Order of two Bloch levels at k = (1/2, 1/2, 1/2) in a base-centred orthorhombic lattice with space group Cmmm

A particle in the infinite continuum has H = −∇² + V, with

V = C₁ + 1.5 C₂
C₁ = cos x cos y
C₂ = cos 2x cos z

The coordinates are the phases bᵢ·r of the conventional cell's reciprocal basis, so ∇² = ∂x² + 1.5∂y² + 2∂z², with energies in units of ħ²b₁²/2m. Reciprocal vectors G = (h, j, l) have integer entries with h + j even, and |G|² = h² + 1.5j² + 2l².

At Bloch vector k = (1/2, 1/2, 1/2), sector A is even under (x, y, z) → (−x, −y, −z) and (x, y, −z). Sector B is even under (−x, −y, −z), and odd under (−x, −y, z). Bound their lowest levels, E_A and E_B, and Δ = E_B − E_A.

Bounds are rounded outwards (lower ones down, upper ones up). Percentages, and bounds on Δ for this V, come from the printed numbers.

Term by term, V ≥ v = −(1×1 + 1.5×1) = −2.5.

Sector A has symmetrized waves of kinetic energy 1.125, 3.125, 4.125, …, of which eleven are needed.

function | kinetic energy t | mean square
f₁ = cos(x/2 + y/2) cos(z/2) | 1.125 | 1/4
f₂ = cos(3x/2 − y/2) cos(z/2) | 3.125 | 1/4
f₃ = cos(x/2 − 3y/2) cos(z/2) | 4.125 | 1/4
f₄ = cos(x/2 + y/2) cos(3z/2) | 5.125 | 1/4
f₅ = cos(3x/2 + 3y/2) cos(z/2) | 6.125 | 1/4
f₆ = cos(5x/2 + y/2) cos(z/2) | 7.125 | 1/4
f₇ = cos(3x/2 − y/2) cos(3z/2) | 7.125 | 1/4
f₈ = cos(5x/2 − 3y/2) cos(z/2) | 10.125 | 1/4
f₉ = cos(5x/2 + y/2) cos(3z/2) | 11.125 | 1/4
f₁₀ = cos(7x/2 − y/2) cos(z/2) | 13.125 | 1/4
f₁₁ = cos(7x/2 − y/2) cos(3z/2) | 17.125 | 1/4

C₁f₁ = (1/4) f₁ + (1/4) f₂ + (1/4) f₃ + (1/4) f₅
C₂f₁ = (1/4) f₂ + (1/4) f₆ + (1/4) f₇ + (1/4) f₉
Vf₁ = 0.25 f₁ + 0.625 f₂ + 0.25 f₃ + 0.25 f₅ + 0.375 f₆ + 0.375 f₇ + 0.375 f₉
C₁f₂ = (1/4) f₁ + (1/4) f₃ + (1/4) f₆ + (1/4) f₈
C₂f₂ = (1/4) f₁ + (1/4) f₄ + (1/4) f₁₀ + (1/4) f₁₁
Vf₂ = 0.625 f₁ + 0.25 f₃ + 0.375 f₄ + 0.25 f₆ + 0.25 f₈ + 0.375 f₁₀ + 0.375 f₁₁

So f₁ has energy θ = 1.125 + 0.25 = 1.375, and squared couplings (after normalization) w₂ = 0.625² = 0.390625, w₃ = 0.25² = 0.0625, w₅ = 0.25² = 0.0625, w₆ = 0.375² = 0.140625, w₇ = 0.375² = 0.140625 and w₉ = 0.375² = 0.140625. Orthogonal to f₁ and f₂, H ≥ t + v ≥ 4.125 − 2.5 = 1.625. So E = 1.01 is a lower bound if the Schur complement of H − E on f₁ and f₂ is nonnegative. Each other function lowers that by at most the product of its couplings over t + v − E, which leaves 1/4 × [[a, b], [b, c]], with
a = 0.365 − 0.0625/0.615 − 0.0625/2.615 − 0.28125/3.615 − 0.140625/7.615 ≥ 0.143
c = 2.115 − 0.0625/0.615 − 0.140625/1.615 − 0.0625/3.615 − 0.0625/6.615 − 0.140625/9.615 − 0.140625/13.615 ≥ 1.874
|b| = |0.625 − 0.0625/0.615 − 0.09375/3.615| ≤ 0.498
As a > 0 and ac ≥ b², E_A ≥ 1.01. From above, f₁ + u f₂ has energy (1.375 + 1.25 u + 3.125 u²)/(1 + u²), and u = −0.32 gives E_A ≤ 1.18.

Sector B starts at t = 1.125, 3.125, 4.125, …, of which eleven are needed.

function | t | mean square
g₁ = sin(x/2 + y/2) sin(z/2) | 1.125 | 1/4
g₂ = sin(3x/2 − y/2) sin(z/2) | 3.125 | 1/4
g₃ = sin(x/2 − 3y/2) sin(z/2) | 4.125 | 1/4
g₄ = sin(x/2 + y/2) sin(3z/2) | 5.125 | 1/4
g₅ = sin(3x/2 + 3y/2) sin(z/2) | 6.125 | 1/4
g₆ = sin(5x/2 + y/2) sin(z/2) | 7.125 | 1/4
g₇ = sin(3x/2 − y/2) sin(3z/2) | 7.125 | 1/4
g₈ = sin(5x/2 − 3y/2) sin(z/2) | 10.125 | 1/4
g₉ = sin(5x/2 + y/2) sin(3z/2) | 11.125 | 1/4
g₁₀ = sin(7x/2 − y/2) sin(z/2) | 13.125 | 1/4
g₁₁ = sin(7x/2 − y/2) sin(3z/2) | 17.125 | 1/4

C₁g₁ = −(1/4) g₁ + (1/4) g₂ − (1/4) g₃ + (1/4) g₅
C₂g₁ = (1/4) g₂ − (1/4) g₆ − (1/4) g₇ + (1/4) g₉
Vg₁ = −0.25 g₁ + 0.625 g₂ − 0.25 g₃ + 0.25 g₅ − 0.375 g₆ − 0.375 g₇ + 0.375 g₉
C₁g₂ = (1/4) g₁ + (1/4) g₃ + (1/4) g₆ + (1/4) g₈
C₂g₂ = (1/4) g₁ − (1/4) g₄ − (1/4) g₁₀ + (1/4) g₁₁
Vg₂ = 0.625 g₁ + 0.25 g₃ − 0.375 g₄ + 0.25 g₆ + 0.25 g₈ − 0.375 g₁₀ + 0.375 g₁₁

Here θ = 1.125 − 0.25 = 0.875, and w₂ = 0.625² = 0.390625, w₃ = 0.25² = 0.0625, w₅ = 0.25² = 0.0625, w₆ = 0.375² = 0.140625, w₇ = 0.375² = 0.140625 and w₉ = 0.375² = 0.140625. Keeping g₁ and g₂, with E = 0.51 below 4.125 − 2.5:
a = 0.365 − 0.0625/1.115 − 0.0625/3.115 − 0.28125/4.115 − 0.140625/8.115 ≥ 0.2032
c = 2.615 − 0.0625/1.115 − 0.140625/2.115 − 0.0625/4.115 − 0.0625/7.115 − 0.140625/10.115 − 0.140625/14.115 ≥ 2.4446
|b| = |0.625 + 0.0625/1.115 + 0.09375/4.115| ≤ 0.7039
As a > 0 and ac ≥ b², E_B ≥ 0.51. From above, g₁ + u g₂ has energy (0.875 + 1.25 u + 3.125 u²)/(1 + u²), and u = −0.26 gives E_B ≤ 0.714.

So far −0.67 ≤ Δ ≤ −0.296, which already puts B lower. Now let P project on a sector's n functions of least kinetic energy, listed above or not. Ritz's upper bound ignores the rest. Schur's lower bound keeps the couplings to them, but lowers V to −2.5 among them. Aronszajn's lowers W = V + 2.5 ≥ 0 to WP(PWP)⁻¹PW, and also bounds the second level, which Temple's inequality needs.

sector | n | Ritz (upper) | Schur | Aronszajn | Temple | (upper − best lower)/splitting | time
A | 1 | 1.38 | 0.23 | 0.35 | −18.53 | 205% | 2 ms
A | 3 | 1.17 | 1.06 | 1.06 | 0.84 | 22% | 2 ms
A | 7 | 1.118 | 1.097 | 1.097 | 1.035 | 4.2% | 2 ms
A | 17 | 1.1031 | 1.1017 | 1.1017 | 1.0944 | 0.28% | 3 ms
A | 41 | 1.1019739 | 1.1019638 | 1.1019638 | 1.1018302 | 0.0020% | 4 ms
B | 1 | 0.88 | 0.05 | 0.17 | −1.61 | 142% | 2 ms
B | 3 | 0.69 | 0.56 | 0.56 | 0.38 | 26% | 2 ms
B | 7 | 0.619 | 0.595 | 0.596 | 0.542 | 4.6% | 2 ms
B | 17 | 0.6016 | 0.6003 | 0.6003 | 0.5945 | 0.26% | 3 ms
B | 41 | 0.600540 | 0.600528 | 0.600528 | 0.600408 | 0.0024% | 5 ms
B | 93 | 0.60052905 | 0.60052900 | 0.60052900 | 0.60052826 | 1.0×10⁻⁵% | 12 ms

Hence −0.50144490 ≤ Δ ≤ −0.50143475, and B is lower. Among all the levels at this k (uncertified), E_A is band 3 and E_B is band 1.

First-order perturbation theory gives Δ = −0.5. Second order gives 1.375 − 0.390625/2 − 0.0625/3 − 0.0625/5 − 0.28125/6 − 0.140625/10 ≈ 1.0854 for A, which is provably too low, by about 3.3% of |Δ|. For B it gives 0.875 − 0.390625/2 − 0.0625/3 − 0.0625/5 − 0.28125/6 − 0.140625/10 ≈ 0.5854, which is provably too low, by about 3.0% of |Δ|.

With λV in place of V, second order predicts Δ ≈ −0.5 λ.

λ | predicted | certified Δ
−1 | 0.500 | [0.501, 0.502]
0.25 | −0.125 | [−0.125, −0.124]
0.5 | −0.250 | [−0.250, −0.249]
1 | −0.500 | [−0.502, −0.501]
2 | −1.00 | [−1.04, −1.03]
4 | −2.00 | [−2.27, −2.26]